A ladder of bounds on the lowest ¹Σ⁺, ³Σ⁺ and ³Π levels of NH⁶⁺ at R = 0.25 bohr

Two electrons move in the continuum around fixed nuclei: N and H are a distance R apart, where R = 0.25. In atomic units Ĥ = h₁ + h₂ + 1/r₁₂, with h = −∇²/2 − 7/r_N − 1/r_H. Energies omit the nuclear repulsion, 7/0.25 = 28. The point group is C∞v, of whose rotations about the z axis only multiples of 45° are used to sort the states. In each of the sectors ¹Σ⁺ (totally symmetric), ³Σ⁺ and ³Π (transforming like x), the levels are E₀ ≤ E₁ ≤ …, with each multiplet counted once. Enclose E₀.

Bounds are rounded outwards (lower ones and ρ down, upper ones up). Percentage gaps come from the printed numbers.

The simplest bound unites the centres. With the hydrogen-like g_A = −∇²/2 − 8/r_A, h = (7/8)g_N + (1/8)g_H, so dropping the repulsion and filling each g's shells gives at least −64 for singlets (1s²) and −40 for triplets (1s 2s). The states of h below −2.9 are counted by the eigenvalues above 1 of its Birman–Schwinger kernel. Expanding that in 1300 Sturmians, with a bound on the rest, shows that eigenvalue number 15 is at most 0.841, so there are only 14: 6×σ + 3×π + δ. Gaussian orbitals |i⟩ approximate those, and 5×σ + 3×π + δ more, marked °, allow for correlation. Bounds on their residuals prove h ≥ Σ eᵢ|i⟩⟨i| − 2.9(1 − P), where P projects on all 27. These are the main ones used below, with their radius about the centre of charge, their mean inverse distance from each kind of centre (which shows where they sit) and their e:

orbital | √⟨r²⟩ | ⟨1/r_N⟩ | ⟨1/r_H⟩ | e
1σ | 0.241 | 7.11 | 3.86 | −28.264
2σ | 0.670 | 2.10 | 2.44 | −8.341
1π | 0.702 | 1.94 | 1.78 | −7.818
3σ | 0.852 | 1.87 | 1.42 | −7.490
4σ | 1.6 | 0.91 | 1.01 | −3.649
5σ | 1.4 | 0.90 | 0.92 | −3.577
2π | 1.4 | 0.89 | 0.90 | −3.565
3π | 1.7 | 0.87 | 0.82 | −3.502
4π° | 1.3 | 1.49 | 1.35 | −0.983

¹Σ⁺ has 11·12/2 (σ⊗σ) + 6·7/2 (π⊗π) + 2·3/2 (δ⊗δ) = 90 configurations. ³Σ⁺ has 11·10/2 (σ⊗σ) + 6·5/2 (π⊗π) + 2·1/2 (δ⊗δ) = 71 configurations. ³Π has 11·6 (σ⊗π) + 6·2 (π⊗δ) = 78 configurations. Without repulsion a configuration has its bare energy, the sum of its e. A state with an electron outside P is only known to lie above −28.264 − 2.9 = −31.164, a ceiling on every bound from these orbitals. Bazley's projection restores part of the repulsion: by Cauchy–Schwarz, 1/r₁₂ is at least the operator that is (Q r₁₂ Q)⁻¹ on a set Q of configurations and 0 elsewhere, so that replacement lowers every level.

Alone in Q, a configuration is lifted by 1/⟨r₁₂⟩, which is less than its true ⟨1/r₁₂⟩, while the others stay at their bare energies. The lowest few are:

sector | configuration | bare | ⟨r₁₂⟩ | bare + 1/⟨r₁₂⟩ | ⟨1/r₁₂⟩
¹Σ⁺ | (1σ)² | −28.264 − 28.264 = −56.528 | 0.3040 | −53.24 | 4.47
¹Σ⁺ | 1σ 2σ | −28.264 − 8.341 = −36.605 | 0.6310 | −35.02 | 2.16
¹Σ⁺ | 1σ 3σ | −28.264 − 7.490 = −35.754 | 0.8069 | −34.51 | 1.75
¹Σ⁺ | 1σ 4σ | −28.264 − 3.649 = −31.913 | 1.549 | −31.27 | 0.921
³Σ⁺ | 1σ 2σ | −28.264 − 8.341 = −36.605 | 0.6784 | −35.13 | 1.78
³Σ⁺ | 1σ 3σ | −28.264 − 7.490 = −35.754 | 0.8225 | −34.54 | 1.44
³Σ⁺ | 1σ 4σ | −28.264 − 3.649 = −31.913 | 1.557 | −31.27 | 0.831
³Σ⁺ | 1σ 5σ | −28.264 − 3.577 = −31.841 | 1.327 | −31.09 | 0.891
³Π | 1σ 1π | −28.264 − 7.818 = −36.082 | 0.6995 | −34.65 | 1.73
³Π | 1σ 2π | −28.264 − 3.565 = −31.829 | 1.331 | −31.08 | 0.887
³Π | 1σ 3π | −28.264 − 3.502 = −31.766 | 1.603 | −31.14 | 0.813
³Π | 1σ 4π° | −28.264 − 0.983 = −29.247 | 1.148 | −28.38 | 1.36

With Q made of all configurations of the lowest orbitals (5.2 s in all), each sector's first two levels are bounded as follows:

orbitals | size of Q in ¹Σ⁺ | E₀ ≥ | E₁ ≥ | size of Q in ³Σ⁺ | E₀ ≥ | E₁ ≥ | size of Q in ³Π | E₀ ≥ | E₁ ≥
1 | 1 | −53.239 | −36.605 | 0 | −36.605 | −35.754 | 0 | −36.082 | −31.829
2 | 3 | −53.215 | −35.754 | 1 | −35.754 | −35.131 | 0 | −36.082 | −31.829
4 | 4 | −53.204 | −35.754 | 1 | −35.754 | −35.131 | 2 | −34.652 | −31.829
5 | 7 | −53.124 | −35.009 | 3 | −35.124 | −34.527 | 3 | −34.642 | −31.829
7 | 16 | −53.116 | −34.942 | 10 | −35.076 | −34.524 | 5 | −34.641 | −31.829
14 | 28 | −53.092 | −34.939 | 18 | −35.072 | −34.484 | 21 | −34.588 | ceiling
20 | 49 | −52.954 | −34.824 | 35 | −34.992 | −34.409 | 40 | −34.502 | ceiling
27 | 90 | −52.477 | −34.669 | 71 | −34.918 | −34.363 | 78 | −34.438 | ceiling

For a normalized ψ of K symmetrized correlated Gaussians, λ = ⟨Ĥ⟩ is an upper bound and r = (Ĥ − λ)ψ is the residual. If λ < ρ ≤ E₁, then (Ĥ − E₀)(Ĥ − ρ) ≥ 0, which gives Temple's E₀ ≥ λ − ‖r‖²/(ρ − λ). Even with half its kinetic energy, h is certified to stay above −54. So with T the electrons' kinetic energy and any s > 0, Ĥ + c ≥ (T + s)/2 for c = 108 + s/2. Dividing the product by Ĥ + c discounts the residual's short wavelengths, and gives the weighted bound E₀ ≥ λ − μ(ρ + c)/(ρ − λ) for a certified μ ≥ 2⟨r|(T + s)⁻¹|r⟩. Both norms are rounded up far enough to cover the rounding of λ.

¹Σ⁺ has ρ = −34.67, s = 20 and c = 118:

K | λ | ‖r‖² | μ | Temple's bound | weighted bound | seconds
2 | −51.176 | 1220 | 2.32 | −125.1 | −62.889 | 0.03
4 | −51.948 | 750 | 0.616 | −95.4 | −54.919 | 0.06
8 | −52.164 | 386 | 0.0901 | −74.3 | −52.594 | 0.1
16 | −52.1940 | 181 | 0.0142 | −62.6 | −52.2616 | 0.2
32 | −52.19904 | 56.1 | 0.00144 | −55.40 | −52.20589 | 0.5
64 | −52.199550 | 24.3 | 7.16×10⁻⁵ | −53.59 | −52.199891 | 1.4
128 | −52.1995734 | 12.0 | 5.26×10⁻⁶ | −52.885 | −52.1995985 | 4.8

In the last row ρ − λ = 17.5295734, so the weighted bound subtracts 5.26×10⁻⁶·83.33/17.5295734 ≤ 0.0000251.

³Σ⁺ has ρ = −34.37, s = 20 and c = 118:

K | λ | ‖r‖² | μ | Temple's bound | weighted bound | seconds
4 | −34.384 | 357 | 0.187 | −25534.4 | −1151.442 | 0.09
8 | −34.657 | 398 | 0.347 | −1421.5 | −135.771 | 0.2
16 | −34.852 | 239 | 0.109 | −530.8 | −53.765 | 0.5
32 | −34.896 | 104 | 0.0114 | −232.7 | −36.709 | 1.1
64 | −34.900 | 37.7 | 0.000868 | −106.1 | −35.037 | 2.2
128 | −34.9011 | 16.2 | 0.000120 | −65.5 | −34.9200 | 6.1
256 | −34.90120 | 9.40 | 2.61×10⁻⁵ | −52.6 | −34.90531 | 21

In the last row ρ − λ = 0.53120, so the weighted bound subtracts 2.61×10⁻⁵·83.63/0.53120 ≤ 0.00411.

³Π has ρ = −31.17, s = 20 and c = 118 (its Gaussians also reach ³Φ, which Bazley's bound puts above −31.164):

K | λ | ‖r‖² | μ | Temple's bound | weighted bound | seconds
4 | −34.139 | 505 | 0.553 | −204.3 | −50.312 | 0.09
8 | −34.369 | 272 | 0.115 | −119.4 | −37.491 | 0.2
16 | −34.414 | 119 | 0.0138 | −71.1 | −34.784 | 0.4
32 | −34.4203 | 45.4 | 0.00124 | −48.4 | −34.4535 | 1
64 | −34.42072 | 32.3 | 0.000330 | −44.36 | −34.42954 | 2.6
128 | −34.42083 | 11.5 | 6.05×10⁻⁵ | −37.96 | −34.42245 | 7.5
256 | −34.420848 | 9.87 | 1.40×10⁻⁵ | −37.46 | −34.421222 | 29

In the last row ρ − λ = 3.250848, so the weighted bound subtracts 1.40×10⁻⁵·86.83/3.250848 ≤ 0.000374.

Here are the lower bounds together. In brackets is each one's gap to the best upper bound, relative to the ionization energy (the ion's ground energy, from a separate trial function, less this level's upper bound: −28.262 + 52.199 = 23.937 for ¹Σ⁺, −28.262 + 34.901 = 6.639 for ³Σ⁺, −28.262 + 34.420 = 6.158 for ³Π).

method | ¹Σ⁺ | ³Σ⁺ | ³Π
united centres | −64 (49%) | −40 (77%) | −40 (91%)
bare | −56.528 (18%) | −36.605 (26%) | −36.082 (27%)
Bazley, one configuration | −53.239 (4.3%) | −35.754 (13%) | −34.653 (3.8%)
Bazley, 27 orbitals | −52.477 (1.2%) | −34.918 (0.25%) | −34.438 (0.28%)
Temple | −52.885 (2.9%) | −52.6 (267%) | −37.46 (49%)
weighted | −52.1995985 (0.00010%) | −34.90531 (0.062%) | −34.421222 (0.0061%)
E₀ ∈ | [−52.1995985, −52.1995734] | [−34.90531, −34.90120] | [−34.421222, −34.420848]

³Σ⁺ − ¹Σ⁺ is in [17.2942634, 17.2983985], and the first row whose bound on ³Σ⁺ proves that order is "united centres". ³Π − ¹Σ⁺ is in [17.7783514, 17.7787505], and the first row whose bound on ³Π proves that order is "united centres". Adding 28 for the centres puts ¹Σ⁺ above −24.200, at least 20.522 above separated ground-state N⁵⁺ + H⁺ (at most −(7 − 5/16)² ≤ −44.722, by a screened 1s² trial function). Adding 28 for the centres puts ³Σ⁺ above −6.906, at least 18.094 above separated ground-state N⁶⁺ + H (−49/2 − 1/2 = −25). The lowest triplet is ³Σ⁺, as the same methods give ³Π ≥ −34.421222 and at least −31.164 in every other sector. The last trial functions have these means, which are not bounds (Σ runs over the electrons, and equivalent centres are averaged):

state | kinetic energy | r₁₂ | 1/r₁₂ | Σ1/r_N | Σ1/r_H
¹Σ⁺ | 46.727 | 0.324 | 4.178 | 13.640 | 7.626
³Σ⁺ | 32.504 | 0.748 | 1.618 | 8.997 | 6.048
³Π | 31.326 | 0.763 | 1.589 | 8.834 | 5.494